A one-dimensional cluster A₂BC with contact forces

The real line holds two bosons A of mass 1, one particle B of mass 1 and one particle C of mass 5. H = Σpᵢ²/2mᵢ + Σgᵢⱼδ(xᵢ − xⱼ) over six pairs (ħ = 1), where g(AA) = 1, g(AB) = 1, g(AC) = −2 and g(BC) = −4. Is A₂BC stable, and where is the bottom E of its spectrum?

Decimal bounds, including those on the margin of stability, are rounded outwards (lower ones down, upper ones up). Percentages come from the printed bounds.

A pair of reduced mass μ has the cusp exp(−κ|x|), with κ = −μg: κ(AA) = −1 × 1/2 = −1/2, κ(AB) = −1 × 1/2 = −1/2, κ(AC) = 2 × 5/6 = 5/3 and κ(BC) = 4 × 5/6 = 10/3. So AC is bound at −½ × 5/3 × 2 = −5/3 and BC is bound at −½ × 10/3 × 4 = −20/3.

Hall–Post: the internal kinetic energy is the sum of the pairs' relative ones with weights (mᵢ + mⱼ)/8, and each weight divides that pair's energy. Dropping the AA and AB repulsion leaves E ≥ −2 × (5/3)/(3/4) − (20/3)/(3/4) = −40/3 ≥ −13.3334.

Barta: E is at least the least Hψ/ψ of any positive ψ. The product ψ of the six cusps cancels every δ, and decays in each gap at the rate a = Σκ of the pairs spanning it. With vᵢ = −∂ᵢ ln ψ/mᵢ, the six orderings up to reflection have
ordering | a | v | Hψ/ψ = −Σ½mv² | probability
AABC | 2/3, 7/3, 20/3 | −2/3, −5/3, −13/3, 4/3 | −2/9 − 25/18 − 169/18 − 40/9 = −139/9 | 28/339
AACB | 2/3, 7/3, 7/3 | −2/3, −5/3, 0, 7/3 | −2/9 − 25/18 − 49/18 = −13/3 | 80/339
ABAC | 2/3, 4, 20/3 | −2/3, −10/3, −8/3, 4/3 | −2/9 − 50/9 − 32/9 − 40/9 = −124/9 | 49/1017
ABCA | 2/3, 4, 2/3 | −2/3, −10/3, 2/3, 2/3 | −2/9 − 50/9 − 10/9 − 2/9 = −64/9 | 490/1017
ACAB | 2/3, 4, 7/3 | −2/3, −2/3, 5/3, 7/3 | −2/9 − 10/9 − 25/18 − 49/18 = −49/9 | 140/1017
BAAC | 7/3, 4, 20/3 | −7/3, −5/3, −8/3, 4/3 | −49/18 − 25/18 − 32/9 − 40/9 = −109/9 | 14/1017
The least value, in AABC, proves E ≥ −139/9 ≥ −15.4445. The probabilities go as 1/Πa, and averaging gives E ≤ −22286/3051 ≤ −7.3044.

The v need not be a gradient. Squaring ∂ᵢ + mᵢvᵢ proves E ≥ −max Σ½mv² whenever the separation speeds of two neighbours, before and after their exchange, add up to at least −2g: −2 for AA, −2 for AB, 4 for AC and 8 for BC. The optimum rounds to this, with v reversed and negated in mirror images.
ordering | v | Σ½mv²
AABC | −0.14, −1.14, −3.22, 0.9 | 7.8688
AACB | −0.5, −1.5, −0.31, 3.57 | 7.8627
ABAC | −0.37, −2.35, −2.27, 1 | 7.90615
ABCA | −0.8, −3.42, 0.58, 1.31 | 7.86725
ACAB | −1.21, −0.72, 2.09, 2.71 | 7.88415
BAAC | −1.43, −1.45, −2.45, 1.06 | 7.88395
In ABCA, for instance, AB has −2.62 + 0.62 = −2 with BACA, BC has 4 + 4 = 8 with ACBA and CA has 0.73 + 3.27 = 4 with ABAC. Hence E ≥ −7.90615.

For an upper bound, let the rate in a gap depend freely on the two groups that it separates: a = 0.82 for A–ABC, 3 for B–A₂C, 5.7 for C–A₂B, 2.2 for A₂–BC and 4.2 for AB–AC.
ordering | probability, rounded to sum to 1 | v | Σ½mv² | contacts Σga
AABC | 0.1219 | −0.82, −1.38, −3.5, 1.14 | 10.66 | 0.82 + 2.2 − 22.8 = −19.78
AACB | 0.2316 | −0.82, −1.38, −0.16, 3 | 5.852 | 0.82 − 4.4 − 12 = −15.58
ABAC | 0.0639 | −0.82, −3.38, −1.5, 1.14 | 10.42 | 0.82 + 4.2 − 11.4 = −6.38
ABCA | 0.4439 | −0.82, −3.38, 0.676, 0.82 | 7.527 | 0.82 − 16.8 − 1.64 = −17.62
ACAB | 0.1213 | −0.82, −0.676, 1.2, 3 | 6.699 | −1.64 − 8.4 + 3 = −7.04
BAAC | 0.0174 | −3, −1.2, −1.5, 1.14 | 9.594 | 3 + 4.2 − 11.4 = −4.2
The unrounded entries give E ≤ −7.5334, and sums of 3, 8 and 24 such functions, with identical particles told apart and then symmetrized, give −7.6086, −7.6417 and −7.6598 (1.4 s).

Against E ≤ −7.6598, relative gaps are 74% for Hall–Post, 102% for Barta and 2.8% for the unrounded v, whose bound is −7.8721 (20 ms). Dropping the AA repulsion lowers that to −8.278. Dropping the AB repulsion lowers that to −9.418. Uncertified, the optimum's multipliers (and the trial state) give probability 0.347 (0.407) to ABCA, 0.244 (0.238) to AACB and 0.193 (0.150) to AABC, the trial state's three likeliest orderings, while ⟨δ⟩ is 0.22 (0.32) for AA, 0.56 (0.63) for AB, 1.07 (1.00) for AC and 3.20 (3.23) for BC.

The same bound on the fragments gives thresholds of at least −7.4604 for A + ABC, −20/3 for A₂ + BC, at least −2.7071 for B + A₂C, −5/3 for AB + AC and 0 for C + A₂B. So A₂BC is stable, by at least 0.1994, or about 2.6% of |E|.